Five pairs in 10 uncorrelated levels, with constant pairing

A grain has 10 twofold levels at ε₁, …, ε₁₀ = 0, 0.3, 1.1, 1.4, 2, 3.1, 4, 6.5, 8.3, 9. With b_i† creating a pair in level i and n_i = b_i†b_i = 0 or 1, H = Σ 2ε_i n_i − Σ G_ij b_i†b_j, where G_ij = 0.3 for all i and j. Bound the lowest energy E of 10 electrons that are all paired (252 states).

Bounds are rounded outwards (lower ones down, upper ones up). Gaps come from the printed numbers.

The best single filling of five levels gives E ≤ 9.6 − 1.5 = 8.1. Second-order perturbation theory lowers that by 0.3²/2.2 + 0.3²/3.4 + 0.3²/4 + 0.3²/4 + … (25 terms) ≈ 0.300, to 7.800, which the bounds below show to be over E. ⟨H⟩ is linear in the positive matrix P_ij = ⟨b_i†b_j⟩ of trace 5, and a single pair's energies are ≥ −0.76, 0.36, 1.81, 2.60, …, so E ≥ 5·(−0.76) = −3.80. Yang's cap of 5·6/10 = 3 on P's eigenvalues gives E ≥ 3·(−0.76) + 2·0.36 ≥ −1.56.

Projected BCS gives E ≤ 7.6502 and diagonalization gives E ≤ 7.6380, a gain of 0.462 on the single filling, and gaps are shares of that. Minimizing ⟨H⟩ under more and more conditions that every state obeys (⪰ 0 marks a Gram matrix) gives lower bounds:
(1) P ⪰ 0, ⟨n_i⟩ ≤ 1 and Σ⟨n_i⟩ = 5 (55 moments, 30 ms): E ≥ 0.3590, gap 1576%. This optimum has |P(1,2)| = 1.00, above √((1 − ⟨n₁⟩)(1 − ⟨n₂⟩)) = √((1 − 1.00)(1 − 1.00)), which (2) forbids.
(2) Holes, ⟨b_i b_j†⟩ ⪰ 0 (55 moments, 30 ms): E ≥ 7.6147, gap 5.0%.
(3) Positive density matrices for all 45 sets of two levels (100 moments, 0.1 s): E ≥ 7.6147, no gain to these digits.
(4) ⟨n_i n_j⟩ ⪰ 0 and Σ_j ⟨n_i n_j⟩ = 5⟨n_i⟩ (100 moments, 0.1 s): E ≥ 7.6266, gap 2.5%.
(5) The 20 matrices ⟨m b_i†b_j + (1 − m) b_j b_i†⟩ ⪰ 0, with m = n_k or 1 − n_k and i, j ≠ k (100 moments, 0.2 s): E ≥ 7.6266, no gain to these digits.
(6) Both halves of (5) separately, with Σ_(k≠i,j) ⟨n_k b_i†b_j⟩ = 4 P_ij for i ≠ j (460 moments, 0.5 s): E ≥ 7.6305, gap 1.6%.
At (5), dropping (2) gives 7.6184, (3) gives 7.6147 and (4) gives 7.6153.

Some of the moments at some of these optima (uncertified), beside the trial states':
optimum | (1) | (2) | (4) | (6) | projected BCS | diagonalization
⟨n₁⟩ | 1.00 | 0.99 | 0.99 | 0.99 | 0.99 | 0.99
⟨n₂⟩ | 1.00 | 0.98 | 0.99 | 0.99 | 0.99 | 0.99
⟨n₃⟩ | 1.00 | 0.97 | 0.98 | 0.98 | 0.98 | 0.98
⟨n₄⟩ | 1.00 | 0.96 | 0.97 | 0.97 | 0.97 | 0.97
⟨n₅⟩ | 0.70 | 0.93 | 0.94 | 0.94 | 0.95 | 0.94
⟨n₆⟩ | 0.17 | 0.10 | 0.09 | 0.09 | 0.08 | 0.09
⟨n₇⟩ | 0.08 | 0.04 | 0.04 | 0.04 | 0.03 | 0.03
⟨n₈⟩ | 0.03 | 0.01 | 0.01 | 0.01 | 0.01 | 0.01
⟨n₉⟩ | 0.01 | 0.01 | 0.005 | 0.005 | 0.004 | 0.004
⟨n₁₀⟩ | 0.01 | 0.004 | 0.004 | 0.004 | 0.003 | 0.004
P(5,1) | 0.83 | 0.03 | 0.03 | 0.03 | 0.02 | 0.03
P(5,4) | 0.83 | 0.05 | 0.04 | 0.04 | 0.04 | 0.04
P(5,6) | 0.34 | 0.21 | 0.21 | 0.20 | 0.17 | 0.19
P(5,7) | 0.24 | 0.14 | 0.11 | 0.12 | 0.11 | 0.11
P(5,10) | 0.09 | 0.04 | 0.03 | 0.03 | 0.04 | 0.03
P's top eigenvalue | 5.00 | 1.23 | 1.20 | 1.20 | 1.18 | 1.19

In all, E is 7.6305 to 7.6380, with the lower bound from step (6), whose own certificate isn't printed. Other sectors are bounded by separate runs of step (6) and of the trial states. A single electron added to level 6 blocks it and brings ε = 3.1, for an energy of 10.9671 to 10.9683, while 5 pairs have 7.6305 to 7.6380 and 6 have 13.6191 to 13.6224. The first minus the mean of the other two, an odd–even difference, is 0.3369 to 0.3435, so an unpaired electron in this level costs energy.